Three qubits on a triangle with XX coupling, and two modes with bond and longitudinal coupling

With Pauli matrices X, Y, Z and untruncated oscillators a and b, in units of a's quantum,
H = 1.5(Z₁ + Z₂ + Z₃) + X₁X₂ + X₁X₃ + X₂X₃ + a†a + 1.5b†b + 0.6(X₁X₂ − X₂X₃)(a + a†) + (0.3(Z₁ + Z₃) − 0.6Z₂)(b + b†).
Bound the ground energy E from below, by sums of squares and by constraints on the ground state's moments.

Bounds are rounded outwards (lower ones down, upper ones up). Gaps and percentages come from the printed numbers, unless stated otherwise.

H is real and commutes with Z₁Z₂Z₃ and the relabelling (3 → 1, 1 → 3, a → −a). A Ritz state with up to 10 quanta gives E ≤ −5.0300513, which is S ≈ 0.171 below the uncoupled level at −4.859. Dropping the squares A†A with A = 0.6(X₁X₂ − X₂X₃) + a and 1.5A†A with A = 0.2(Z₁ + Z₃) − 0.4Z₂ + b leaves −1.08 + 1.5(Z₁ + Z₂ + Z₃) + X₁X₂ + X₂X₃ + 0.24(Z₁Z₂ + Z₂Z₃) + 1.72X₁X₃ − 0.12Z₁Z₃, so E ≥ −5.8655, a gap of 4.9 S.

Any other squares A†A may be dropped too, if what remains acts on the qubits alone. Letting A combine a, a†, b, b† and qubit operators of the same symmetry gives −5.0496, closing 98% of that gap. No single further pair of terms, a symmetrized Pauli operator times a lowering and a raising operator, gains much.

Pruned and rounded, such a certificate is H = R + Σ Qᵢⱼvᵢ†vⱼ, with Q positive semidefinite and given by its lower triangle:
v = (X₁X₂ − X₂X₃, i(X₁Y₂ − Y₂X₃), i(Y₁X₂ − X₂Y₃), a, a†),
Q = [0.532; −0.188, 0.069; −0.407, 0.148, 0.322; 0.356, −0.095, −0.206, 0.843; 0.244, −0.095, −0.206, 0, 0.157].
v = (Z₁ + Z₃, Z₂, b),
Q = [0.061; −0.12, 0.241; 0.3, −0.6, 1.5].
Expanding reproduces H's terms with oscillators, here up to adjoints and relabelling:
Z₁b: 0.3
Z₂b: −0.6
X₁X₂a: 0.356 + 0.244 = 0.6
a†a: 0.843 + 0.157 = 1
b†b: 1.5
iX₁Y₂a: 0.095 − 0.095 = 0
iY₁X₂a: 0.206 − 0.206 = 0
What remains is R = −2.366 + 0.686(Z₁ + Z₃) + 0.748Z₂ + X₁X₂ + X₂X₃ − 0.056(Z₁Z₂ + Z₂Z₃) + 2.202X₁X₃ + 0.644Y₁Y₃ − 0.122Z₁Z₃ + 0.752X₁Z₂X₃, whose lowest eigenvalue gives E ≥ −5.094. This short version closes 92% of the first gap.

Allowing every A that is linear in the oscillators is the same as minimizing ⟨H⟩ over moments of degree 2 with all ⟨A†A⟩ ≥ 0, and gives −5.030099. An eigenstate also has ⟨[H, O]⟩ = 0, which that optimum violates. Of the most violated cases, these four gain most, with shares from unrounded bounds:
[H, iX₁Z₂Y₃a] = 0.6Y₂Y₃ + 0.6iX₁Y₂Z₃ + 2(Y₂Y₃a − Z₂Z₃a) + 3(X₁Z₂X₃a − Y₁Z₂Y₃a) − iX₁Z₂Y₃a + 1.2(Y₂Y₃a² + Y₂Y₃a†a) + 0.6(X₁Z₂X₃ab + X₁Z₂X₃b†a − Y₁Z₂Y₃ab − Y₁Z₂Y₃b†a) has the mean 5.1e-4. Imposed alone, it closes under 1% of what is left.
[H, iX₁Y₃a] = −0.6iX₂Y₃ + 0.6X₁X₂Z₃ − 2Z₃a + 3(X₁X₃a − Y₁Y₃a) − iX₁Y₃a − 2X₁X₂Z₃a + 0.6(X₁X₃ab + X₁X₃b†a − Y₁Y₃ab − Y₁Y₃b†a) + 1.2(X₁X₂Z₃a² + X₁X₂Z₃a†a) has the mean 5.1e-4. Imposed alone, it closes under 1% of what is left.
[H, Z₁a] = −0.6iY₁X₂ + 0.6Z₁X₂X₃ − Z₁a − 2i(Y₁X₂a + Y₁X₃a) − 1.2i(Y₁X₂a² + Y₁X₂a†a) has the mean −3.6e-4. Imposed alone, it closes under 1% of what is left.
[H, Z₁Z₂a] = 0.6Y₁Y₂ + 0.6iZ₁Y₂X₃ − Z₁Z₂a − 2i(Y₁Z₂X₃a + Z₁Y₂X₃a) + 1.2i(Z₁Y₂X₃a² + Z₁Y₂X₃a†a) has the mean −3.6e-4. Imposed alone, it closes under 1% of what is left.
A ground state has ⟨O†[H, O]⟩ ≥ 0 as well, since O cannot lower its energy. The cases that limit the fourth moments are
O = a²: ⟨1.2(X₁X₂a†²a − X₂X₃a†²a) + 2a†²a²⟩ ≤ 0.
O = ab: ⟨0.3(Z₁a†b†a + Z₃a†b†a) − 0.6Z₂a†b†a + 0.6(X₁X₂a†b†b − X₂X₃a†b†b) + 2.5a†b†ab⟩ ≤ 0.
O = b²: ⟨0.6(Z₁b†²b + Z₃b†²b) − 1.2Z₂b†²b + 3b†²b²⟩ ≤ 0.

In the table O runs over the products whose commutator fits the degree, and ⟨Oᵢ†[H, Oⱼ]⟩ is a positive matrix. A row keeps the bound from a subset of its constraints if that came out higher.
constraints | moments | lower bound | gap/S | time
degree 2: squares | 137 | −5.030099 | 2.8e-4 | 30 ms
and [H, O] | 137 | −5.030071 | 1.2e-4 | 30 ms
and O†[H, O] | 137 | −5.030071* | 1.2e-4 | 0.1 s
degree 4: squares alone | 595 | −5.030099 | 2.8e-4 | 1 s
and O†[H, O] for O = a², ab, b² | 595 | −5.0300587 | 4.3e-5 | 0.9 s
and [H, O] | 595 | −5.0300537 | 1.4e-5 | 1 s
and O†[H, O] | 595 | −5.0300537* | 1.4e-5 | 9 s
*Proved, but the solver was too inaccurate to tell whether these constraints give more.
Squares of degree 4 alone gain nothing, as their quartic terms cannot cancel. The solver's residuals are bounded with the ground state's ‖aᵏψ‖ ≤ 1.2ᵏ and ‖bᵏψ‖ ≤ 0.8ᵏ, which follow from taking those powers for O. Maximizing ⟨H⟩ under the last row's constraints gives E ≤ −5.02965 with no trial state.

With ⟨H⟩ held below the Ritz bound, the sixth row encloses these moments of the equal mixture of ground states:
moment | first row's optimum (uncertified) | proved
⟨Z₁⟩ | −0.900 | [−0.9005, −0.9004]
⟨Z₂⟩ | −0.889 | [−0.8886, −0.8885]
⟨X₁X₂⟩ | −0.179 | [−0.1788, −0.1786]
⟨X₁X₃⟩ | −0.284 | [−0.2841, −0.2840]
⟨Z₁b⟩ | −0.007 | [−0.0074, −0.0073]
⟨Z₂b⟩ | 0.004 | [0.0038, 0.0039]
⟨X₁X₂a⟩ | −0.173 | [−0.1728, −0.1727]
⟨a²⟩ | 0.208 | [0.2072, 0.2073]
⟨a†a⟩ | 0.072 | [0.0721, 0.0723]